Ground-state positivity for a compass model in a field on a graph of six sites and six bonds

Each site has a spin ½ with Pauli matrices X, Y, Z, and a string is a product of these. Without a trial state, bound ⟨O⟩ from below in every ground state, for
  (a) H = 4Z₁Z₂ + 4Y₂Y₃ + 2X₂X₄ + X₂X₅ + Z₄Z₅ + 4Y₅Y₆ − Y₁ − 2Y₂ − Y₃ − Y₄ − Y₅ − 2Y₆
    O = −Y₅Y₆
  (b) H = X₁X₂ + X₂X₃ + Z₂Z₄ + Y₂Y₅ + X₄X₅ + X₅X₆ − Y₁ − Y₂ − Y₃ − Y₄ − Y₅ − Y₆
    O = −X₅X₆

Lower bounds are rounded down. Percentages come from the rounded numbers as printed.

(a) No operator A can lower a ground state's energy E₀, so ⟨A†[H, A]⟩ = ⟨A†(H − E₀)A⟩ ≥ 0. Write Re for the Hermitian part. Squares have nonnegative means in any state. Take
  A₁ = 8Z₅ − 8iX₅Y₆ − iX₅ + Z₅Y₆
    [H, A₁] = −16iX₂Y₅ − 2iX₂Y₅Y₆ + 16Z₄Y₅Y₆ + 2Z₄Y₅ + 62iX₅Y₆ − 62Z₅ + 8Z₅Y₆ − 8iX₅
    Re(A₁†[H, A₁]) = −976 − 976Y₅Y₆ + 4Y₆ + 4Y₅ − 130X₂X₅ − 130Z₄Z₅ − 32X₂X₅Y₆ − 32Z₄Z₅Y₆
  A₂ = 4Y₅Y₆ − 7X₂X₅ − 8Z₄Z₅ + Y₅ − 8iX₂Z₅Y₆ + 8iZ₄X₅Y₆
    A₂†A₂ = 258 + 8Y₆ + 64X₂X₅ + 64Z₄Z₅ + 240Y₅Y₆ + 16X₂X₅Y₆ + 16Z₄Z₅Y₆
Let W = Re(A₁†[H, A₁]) + 2A₂†A₂, and compare it with O term by term:
operator | coefficient in W | in 496·O
Y₅Y₆ | −976 + 2·240 = −496 | −496
Y₆ | 4 + 2·8 = 20 | 0
Y₅ | 4 | 0
X₂X₅ | −130 + 2·64 = −2 | 0
Z₄Z₅ | −130 + 2·64 = −2 | 0
X₂X₅Y₆ | −32 + 2·16 = 0 | 0
Z₄Z₅Y₆ | −32 + 2·16 = 0 | 0
1 | −976 + 2·258 = −460 | 0
So 496·O = W + 460 − 20Y₆ − 4Y₅ + 2X₂X₅ + 2Z₄Z₅. As ⟨W⟩ ≥ 0 and no string's mean exceeds 1 in size, ⟨O⟩ ≥ (460 − 20 − 4 − 2 − 2)/496 = 27/31 ≥ 0.8709.

Numerically (uncertified) the mean is 0.978, of which the bound proves 89%.

(b) A commutator with H has mean 0 in any eigenstate. Take
  A₁ = 3Y₆ − iX₅Z₆
    [H, A₁] = −2Y₂Z₅Z₆ + 6iX₅Z₆ − 2Y₆ + 2Z₅Z₆ − 2X₅X₆
    Re(A₁†[H, A₁]) = −12 − 2Y₂Y₅ − 20X₅X₆ + 2Y₅ + 2Y₆
  A₂ = 3X₅X₆ + Y₆ + iY₂Z₅X₆ − iZ₅X₆ − iX₅Z₆
    A₂†A₂ = 13 + 6Y₂Y₅ − 6Y₅ − 6Y₆ + 2Y₂Z₅Z₆ − 2Z₅Z₆ + 2X₅X₆ − 2Y₂ − 2Y₂Y₅Y₆ + 2Y₅Y₆
  i[H, X₅Z₆]/2 = Y₂Z₅Z₆ + Y₆ − Z₅Z₆ + X₅X₆, whose mean is 0
Let W = 4Re(A₁†[H, A₁]) + A₂†A₂ − 2(i[H, X₅Z₆]/2):
operator | in W | in 80·O
X₅X₆ | 4·(−20) + 2 − 2 = −80 | −80
Y₂Y₅ | 4·(−2) + 6 = −2 | 0
Y₅ | 4·2 − 6 = 2 | 0
Y₆ | 4·2 − 6 − 2 = 0 | 0
Y₂Z₅Z₆ | 2 − 2 = 0 | 0
Z₅Z₆ | −2 − 2·(−1) = 0 | 0
Y₂ | −2 | 0
Y₂Y₅Y₆ | −2 | 0
Y₅Y₆ | 2 | 0
1 | 4·(−12) + 13 = −35 | 0
So 80·O = W + 35 + 2Y₂Y₅ − 2Y₅ + 2Y₂ + 2Y₂Y₅Y₆ − 2Y₅Y₆. Thus ⟨O⟩ ≥ (35 − 2 − 2 − 2 − 2 − 2)/80 = 5/16 = 0.3125.

Numerically the mean is 0.614, of which the bound proves 51%.